Bounds on ground-state correlations in the attractive Hubbard model on a branched chain with four sites per cell at n = 7/8

Spin-½ electrons move on an infinite one-dimensional lattice with sites A, B, C and D in each cell. Each cell's bonds, with the far end's cell offset in brackets, are of three types:
  α: A–C
  β: B–D
  γ: C–D, B–C(1)
Coordination numbers are 1 for A, 2 for B and D, and 3 for C.

  H = −Σ_bonds t T_ij + Σ_sites U d_i,

with T_ij = Σ_σ (c†_iσ c_jσ + h.c.), n_i = n_i↑ + n_i↓ and d_i = n_i↑ n_i↓. Here t = 1 and U = −6. There are n = 7/8 electrons per site, or 7/2 per cell, and e is the ground-state energy per site. What can be proved about ⟨d(B0)⟩ and ⟨n(C0)⟩ and about other local means, in any ground state averaged over the translations and point symmetries of H? Sites are named by position, so B1 is site B of cell 1.

Bounds and proved ranges are rounded outwards (lower ends down, upper ends up). Percentages and ratios come from the printed numbers.

Averaging also over spin rotations changes none of the means bounded here. The state's expectation values (moments) have the given density, and obey four more kinds of constraint. Minimizing and maximizing a mean over all symmetric moments that do so is a semidefinite program, whose dual certifies the range.

Positivity: ⟨O†O⟩ ≥ 0 for every O on one bond, and for all linear combinations of the following. Operators are taken from windows: those of radius 0 to 2, counted in bonds, around the sites B0 C1 hold 2, 5 and 7 sites. The largest supplies c_i; b_i. That of radius 1 supplies S_i; {n_i, n_i²}; c_i c_i; c†_i c_j; c_i c_j; ñ_i c_j; S_i c_j; c†_i c_j c_j; S_i S_j; S_i c_l; ñ_i c_l. Here a pair i, j is a bond; l is two bonds from i; ñ_i = n_i − 1; b_iσ = (2n_i,−σ − 1)c_iσ; S is the spin. Adjoints and all spin components are included. Positivity is also imposed for all O on the sites A0 C0 D0, B0 C1 D1 and B0 C0 D0. These involve 707 moments and give e ≥ −3.0587.

Energy: a ground state lies below every trial state. Uncorrelated sites, filled at random so as to minimize just the on-site terms, have energy −2.625. A BCS state (on-site pair amplitudes up to 0.44) gives e ≤ −2.9441. Matrix-product states of bond dimension 16, 40 and 100 give e ≤ −3.0239, −3.0249 and −3.0250. So the moments' energy is held below −3.0250.

Stationarity: ⟨[H, O]⟩ = 0 for every number-conserving O. A search among O of low degree gave 42 independent equations with no new moments, raising the bound to −3.0563. Of six simple examples, the three most violated without stationarity follow. We write P_ij = c†_i↑ c†_i↓ c_j↓ c_j↑ + h.c., X_ij = Σ_σ (c†_iσ c_jσ + h.c.) n_i,−σ, Y_ij = Σ_σ (c†_iσ c_jσ + h.c.)(n_i,−σ − n_j,−σ)², S_ij = ½ c†_i σ c_j + h.c. (σ being the Pauli matrices) and R_kij = c†_k↑ c†_k↓ (c_i↓ c_j↑ + c_j↓ c_i↑) + h.c.
O = Σ_σ n_i,−σ c†_iσ c_jσ − h.c., with i = D1, j = C1, gives after merging equivalent terms
  4⟨d(B1)⟩ + ⟨X(D1,A1)⟩ − ⟨n(C1) n(D1)⟩ + 4⟨S(C1)·S(D1)⟩ + 2⟨P(C1,D1)⟩ + 3⟨X(C1,D1)⟩ − 3⟨X(D1,C1)⟩ − 3⟨Y(C1,D1)⟩ + ⟨X(B0,D1)⟩ − 0.5⟨n(D1) T(B1,C1)⟩ + 2⟨S(D1)·S(B1,C1)⟩ + ⟨R(D1,B1,C1)⟩ = 0.
From the best trial state's unrounded means these terms are about 1.58, −0.01, −0.64, −0.12, 0.70, 0.98, −0.87, −1.64, −0.03, 0.06, −0.15 and 0.14, which cancel to two decimals. Without stationarity, the moments found at the lowest and highest ⟨d(B0)⟩ make it −0.13 and 0.39.
O = Σ_σ c†_iσ c_jσ − h.c., with i = D1, j = C1, gives after merging equivalent terms
  2⟨n(B1)⟩ − 2⟨n(C1)⟩ + ⟨T(A1,D1)⟩ − ⟨T(B1,C1)⟩ + 6⟨X(C1,D1)⟩ − 6⟨X(D1,C1)⟩ + ⟨T(B0,D1)⟩ = 0.
From the best trial state's unrounded means these terms are about 1.81, −2.09, 0.08, −0.03, 1.97, −1.74 and 0.001, which cancel to two decimals. Without stationarity, the moments found at the lowest and highest ⟨d(B0)⟩ make it −0.19 and 0.32.
O = Σ_σ n_i,−σ c†_iσ c_jσ − h.c., with i = D0, j = B0, gives after merging equivalent terms
  4⟨d(B0)⟩ + ⟨X(B0,C0)⟩ − ⟨n(B0) n(D0)⟩ + 4⟨S(B0)·S(D0)⟩ + 2⟨P(B0,D0)⟩ − 3⟨Y(B0,D0)⟩ − 0.5⟨n(D0) T(B0,C0)⟩ + 2⟨S(D0)·S(B0,C0)⟩ + ⟨R(D0,B0,C0)⟩ = 0.
From the best trial state's unrounded means these terms are about 1.5840, −0.0105, −0.2634, −0.1833, 1.2254, −2.3990, 0.0621, −0.1529 and 0.1376, which cancel to four decimals. Without stationarity, the moments found at the lowest and highest ⟨d(B0)⟩ make it −0.25 and 0.28.

Stability: the state is a ground state of H − μN for some chemical potential μ, so ⟨O†[H − μN, O]⟩ ≥ 0. This is imposed for linear combinations of one-site operators from the window of radius 1. Since μ is unknown, they have to conserve N. For Hermitian O it is the sum rule ⟨[O, [H, O]]⟩ ≥ 0:
  O = d(B0) gives ⟨X(B0,D0)⟩ + ⟨X(B0,C1)⟩ ≥ 0;
  O = n(B0) gives ⟨T(B0,D0)⟩ + ⟨T(B0,C1)⟩ ≥ 0.

The table has the proved ranges as constraints are added, and then as some are weakened again.
constraints | ⟨d(B0)⟩ | ⟨n(C0)⟩ | seconds
single bonds and energy | 0.014 to 0.801 | 0.034 to 1.966 | 0.1
positivity and energy | 0.268 to 0.546 | 0.473 to 1.565 | 3
+ stationarity | 0.298 to 0.499 | 0.707 to 1.358 | 3
+ stability | 0.298 to 0.499 | 0.707 to 1.358 | 3
all four, with the mean-field ceiling −2.9441 | 0.168 to 0.630 | 0.207 to 1.728 | 3
no energy ceiling | 0.000 to 0.796 | 0.027 to 1.911 | 2
no energy ceiling and no stability | 0.000 to 0.798 | 0.027 to 1.911 | 2
For ⟨d(B0)⟩, stationarity narrows the range by 28%. With no ceiling it is 4.0 times as wide. For ⟨n(C0)⟩, stationarity narrows the range by 40%. With no ceiling it is 2.9 times as wide.

With all constraints, the proved ranges are these, beside uncertified values.
mean | bonds apart | proved range | best trial state | mean field
⟨n(C0)⟩ | 0 | 0.707 to 1.358 | 1.045 | 1.104
⟨n(B0)⟩ | 0 | 0.707 to 1.118 | 0.906 | 0.878
⟨n(A0)⟩ | 0 | 0.180 to 1.115 | 0.644 | 0.640
⟨d(B0)⟩ | 0 | 0.298 to 0.499 | 0.396 | 0.389
⟨d(C0)⟩ | 0 | 0.283 to 0.607 | 0.449 | 0.480
⟨d(A0)⟩ | 0 | 0.064 to 0.527 | 0.289 | 0.294
⟨T(B0,C1)⟩ | 1 | 0.499 to 0.902 | 0.628 | 0.612
⟨T(B0,D0)⟩ | 1 | 0.649 to 1.123 | 0.858 | 0.620
⟨T(A0,C0)⟩ | 1 | 0.373 to 0.998 | 0.808 | 0.617
⟨T(B0,A1)⟩ | 2 | −0.034 to 0.200 | 0.077 | 0.039
⟨S(B0)·S(D0)⟩ | 1 | −0.070 to −0.034 | −0.046 | −0.037
⟨S(B0)·S(C1)⟩ | 1 | −0.053 to −0.022 | −0.031 | −0.035
⟨S(A0)·S(C0)⟩ | 1 | −0.056 to −0.017 | −0.043 | −0.036
⟨n(A0) n(C0)⟩ | 1 | 0.043 to 0.846 | 0.195 | 0.660
⟨n(B0) n(D0)⟩ | 1 | 0.087 to 0.917 | 0.263 | 0.723
⟨n(B0) n(C1)⟩ | 1 | 0.186 to 1.158 | 0.642 | 0.922

The sign of the spin correlation is antiferromagnetic for ⟨S(B0)·S(D0)⟩, ⟨S(B0)·S(C1)⟩ and ⟨S(A0)·S(C0)⟩. The ranges exclude the mean-field value of ⟨T(B0,D0)⟩. The energy itself is known to 7.8% of the 0.4000 gained over the uncorrelated sites: −3.0563 ≤ e ≤ −3.0250.